Five spins coupled to three boson modes

X and Z are Pauli matrices, a string is a product of them, and a₁, a₂ and a₃ annihilate bosons. Enclose the lowest eigenvalue E₀ of
  (a) H = −Z₁Z₂ − 3X₁ − 3X₂ − 2X₃ − 3X₄ − 4X₅ + 4a₁†a₁ + (a₁ + a₁†)(Z₁ + Z₂ + Z₅) + a₂†a₂ + (a₂ + a₂†)(2Z₂ − Z₃) + 4a₃†a₃ + (a₃ + a₃†)(−Z₃ + Z₄ + 2Z₅)
  (b) H = Z₁Z₂ − 4X₁ − X₂ − 3X₃ − X₄ − 3X₅ + a₁†a₁ + (a₁ + a₁†)(2Z₁ + Z₂ + Z₅) + 4a₂†a₂ + (a₂ + a₂†)(Z₂ + Z₃) + a₃†a₃ + (a₃ + a₃†)(Z₃ + Z₄ + Z₅)
  (c) H = −Z₁Z₂ − X₁ − 2X₂ − 3X₃ − 3X₄ − 2X₅ + 2a₁†a₁ + (a₁ + a₁†)(Z₁ + Z₂ + Z₅) + 4a₂†a₂ + (a₂ + a₂†)(−Z₂ − Z₃) + 2a₃†a₃ + (a₃ + a₃†)(Z₃ + Z₄ + Z₅)

Bounds are rounded outwards (lower ones down, upper ones up). Percentages come from the rounded numbers as printed.

(a) A mode of frequency ω that couples to a spin operator Q has ωa†a + (a + a†)Q = ω(a + Q/ω)†(a + Q/ω) − Q²/ω. The first term is nonnegative, and is dropped. Here Q²/ω is
  (Z₁ + Z₂ + Z₅)²/4 = 3/4 + (1/2)Z₁Z₂ + (1/2)Z₁Z₅ + (1/2)Z₂Z₅, for a₁
  (2Z₂ − Z₃)²/1 = 5 − 4Z₂Z₃, for a₂
  (−Z₃ + Z₄ + 2Z₅)²/4 = 3/2 − (1/2)Z₃Z₄ − Z₃Z₅ + Z₄Z₅, for a₃
so H ≥ −29/4 + K, with K = −(3/2)Z₁Z₂ − 3X₁ − 3X₂ − 2X₃ − 3X₄ − 4X₅ − (1/2)Z₁Z₅ − (1/2)Z₂Z₅ + 4Z₂Z₃ + (1/2)Z₃Z₄ + Z₃Z₅ − Z₄Z₅. On any set of mutually anticommuting strings P, Σ⟨P⟩² ≤ 1, because the operator Σ⟨P⟩P has the mean Σ⟨P⟩² and squares to that same number. These inequalities can be added with weights. The weighted sets
  6 × {Z₁Z₂, X₁}
  7 × {X₂, Z₂Z₃}
  5 × {X₃, Z₂Z₃}
  2 × {X₄, Z₃Z₄}
  2 × {X₅, Z₁Z₅}
  2 × {X₅, Z₂Z₅}
  4 × {X₅, Z₃Z₅}
  4 × {X₄, Z₄Z₅}
add up to 6⟨Z₁Z₂⟩² + 6⟨X₁⟩² + 7⟨X₂⟩² + 5⟨X₃⟩² + 6⟨X₄⟩² + 8⟨X₅⟩² + 2⟨Z₁Z₅⟩² + 2⟨Z₂Z₅⟩² + 12⟨Z₂Z₃⟩² + 2⟨Z₃Z₄⟩² + 4⟨Z₃Z₅⟩² + 4⟨Z₄Z₅⟩² ≤ 32. By Cauchy–Schwarz, with each squared coupling divided by its coefficient in that sum,
  ⟨K⟩² ≤ 32·((9/4)/6 + 9/6 + 9/7 + 4/5 + 9/6 + 16/8 + (1/4)/2 + (1/4)/2 + 16/12 + (1/4)/2 + 1/4 + 1/4) = 32488/105,
so E₀ ≥ −24.8401.

For an upper bound, give the spins (⟨Z⟩, ⟨X⟩) = (−0.6, 0.8), (−0.96, 0.28), (0.96, 0.28), (−0.28, 0.96), (−0.6, 0.8), so that ⟨Q⟩ is −2.16 for a₁, −2.88 for a₂ and −2.44 for a₃. A coherent state with a = −⟨Q⟩/ω adds −⟨Q⟩²/ω, and ⟨H⟩ = −(−0.6)·(−0.96) − 3·0.8 − 3·0.28 − 2·0.28 − 3·0.96 − 4·0.8 − 0.25·4.6656 − 8.2944 − 0.25·5.9536 = −21.4052.

Hence −24.8401 ≤ E₀ ≤ −21.4052, a gap of 16% of the trial energy's depth below the mean over all spin states with no bosons (at 0).

(b) Here Q²/ω is
  (2Z₁ + Z₂ + Z₅)²/1 = 6 + 4Z₁Z₂ + 4Z₁Z₅ + 2Z₂Z₅, for a₁
  (Z₂ + Z₃)²/4 = 1/2 + (1/2)Z₂Z₃, for a₂
  (Z₃ + Z₄ + Z₅)²/1 = 3 + 2Z₃Z₄ + 2Z₃Z₅ + 2Z₄Z₅, for a₃
so H ≥ −19/2 + K, with K = −3Z₁Z₂ − 4X₁ − X₂ − 3X₃ − X₄ − 3X₅ − 4Z₁Z₅ − 2Z₂Z₅ − (1/2)Z₂Z₃ − 2Z₃Z₄ − 2Z₃Z₅ − 2Z₄Z₅. The weighted sets
  6 × {Z₁Z₂, X₁}
  1 × {X₂, Z₂Z₃}
  4 × {X₃, Z₃Z₄}
  4 × {X₁, Z₁Z₅}
  4 × {X₅, Z₁Z₅}
  2 × {X₂, Z₂Z₅}
  2 × {X₅, Z₂Z₅}
  4 × {X₃, Z₃Z₅}
  3 × {X₄, Z₄Z₅}
  1 × {X₅, Z₄Z₅}
add up to 6⟨Z₁Z₂⟩² + 10⟨X₁⟩² + 3⟨X₂⟩² + 8⟨X₃⟩² + 3⟨X₄⟩² + 7⟨X₅⟩² + 8⟨Z₁Z₅⟩² + 4⟨Z₂Z₅⟩² + ⟨Z₂Z₃⟩² + 4⟨Z₃Z₄⟩² + 4⟨Z₃Z₅⟩² + 4⟨Z₄Z₅⟩² ≤ 31. By Cauchy–Schwarz,
  ⟨K⟩² ≤ 31·(9/6 + 16/10 + 1/3 + 9/8 + 1/3 + 9/7 + 16/8 + 4/4 + (1/4)/1 + 4/4 + 4/4 + 4/4) = 323609/840,
so E₀ ≥ −29.1278.

For an upper bound, give the spins (⟨Z⟩, ⟨X⟩) = (−0.96, 0.28), (−1, 0), (−0.96, 0.28), (−0.96, 0.28), (−0.96, 0.28), so that ⟨Q⟩ is −3.88 for a₁, −1.96 for a₂ and −2.88 for a₃. Then ⟨H⟩ = (−0.96)·(−1) − 4·0.28 − 3·0.28 − 0.28 − 3·0.28 − 15.0544 − 0.25·3.8416 − 8.2944 = −26.4292.

Hence −29.1278 ≤ E₀ ≤ −26.4292, a gap of 10% of the trial energy's depth below the mean over all spin states with no bosons (at 0).

(c) Here Q²/ω is
  (Z₁ + Z₂ + Z₅)²/2 = 3/2 + Z₁Z₂ + Z₁Z₅ + Z₂Z₅, for a₁
  (−Z₂ − Z₃)²/4 = 1/2 + (1/2)Z₂Z₃, for a₂
  (Z₃ + Z₄ + Z₅)²/2 = 3/2 + Z₃Z₄ + Z₃Z₅ + Z₄Z₅, for a₃
so H ≥ −7/2 + K, with K = −2Z₁Z₂ − X₁ − 2X₂ − 3X₃ − 3X₄ − 2X₅ − Z₁Z₅ − Z₂Z₅ − (1/2)Z₂Z₃ − Z₃Z₄ − Z₃Z₅ − Z₄Z₅. The weighted sets
  3 × {Z₁Z₂, X₁}
  4 × {Z₁Z₂, X₂}
  2 × {X₃, Z₂Z₃}
  1 × {X₃, Z₃Z₄}
  3 × {X₄, Z₃Z₄}
  3 × {X₅, Z₁Z₅}
  1 × {X₂, Z₂Z₅}
  2 × {X₅, Z₂Z₅}
  4 × {X₃, Z₃Z₅}
  4 × {X₄, Z₄Z₅}
add up to 7⟨Z₁Z₂⟩² + 3⟨X₁⟩² + 5⟨X₂⟩² + 7⟨X₃⟩² + 7⟨X₄⟩² + 5⟨X₅⟩² + 3⟨Z₁Z₅⟩² + 3⟨Z₂Z₅⟩² + 2⟨Z₂Z₃⟩² + 4⟨Z₃Z₄⟩² + 4⟨Z₃Z₅⟩² + 4⟨Z₄Z₅⟩² ≤ 27. By Cauchy–Schwarz,
  ⟨K⟩² ≤ 27·(4/7 + 1/3 + 4/5 + 9/7 + 9/7 + 4/5 + 1/3 + 1/3 + (1/4)/2 + 1/4 + 1/4 + 1/4) = 50031/280,
so E₀ ≥ −16.8673.

For an upper bound, give the spins (⟨Z⟩, ⟨X⟩) = (−0.96, 0.28), (−0.96, 0.28), (−0.8, 0.6), (−0.6, 0.8), (−0.96, 0.28), so that ⟨Q⟩ is −2.88 for a₁, 1.76 for a₂ and −2.36 for a₃. Then ⟨H⟩ = −(−0.96)·(−0.96) − 0.28 − 2·0.28 − 3·0.6 − 3·0.8 − 2·0.28 − 0.5·8.2944 − 0.25·3.0976 − 0.5·5.5696 = −14.228.

Hence −16.8673 ≤ E₀ ≤ −14.228, a gap of 19% of the trial energy's depth below the mean over all spin states with no bosons (at 0).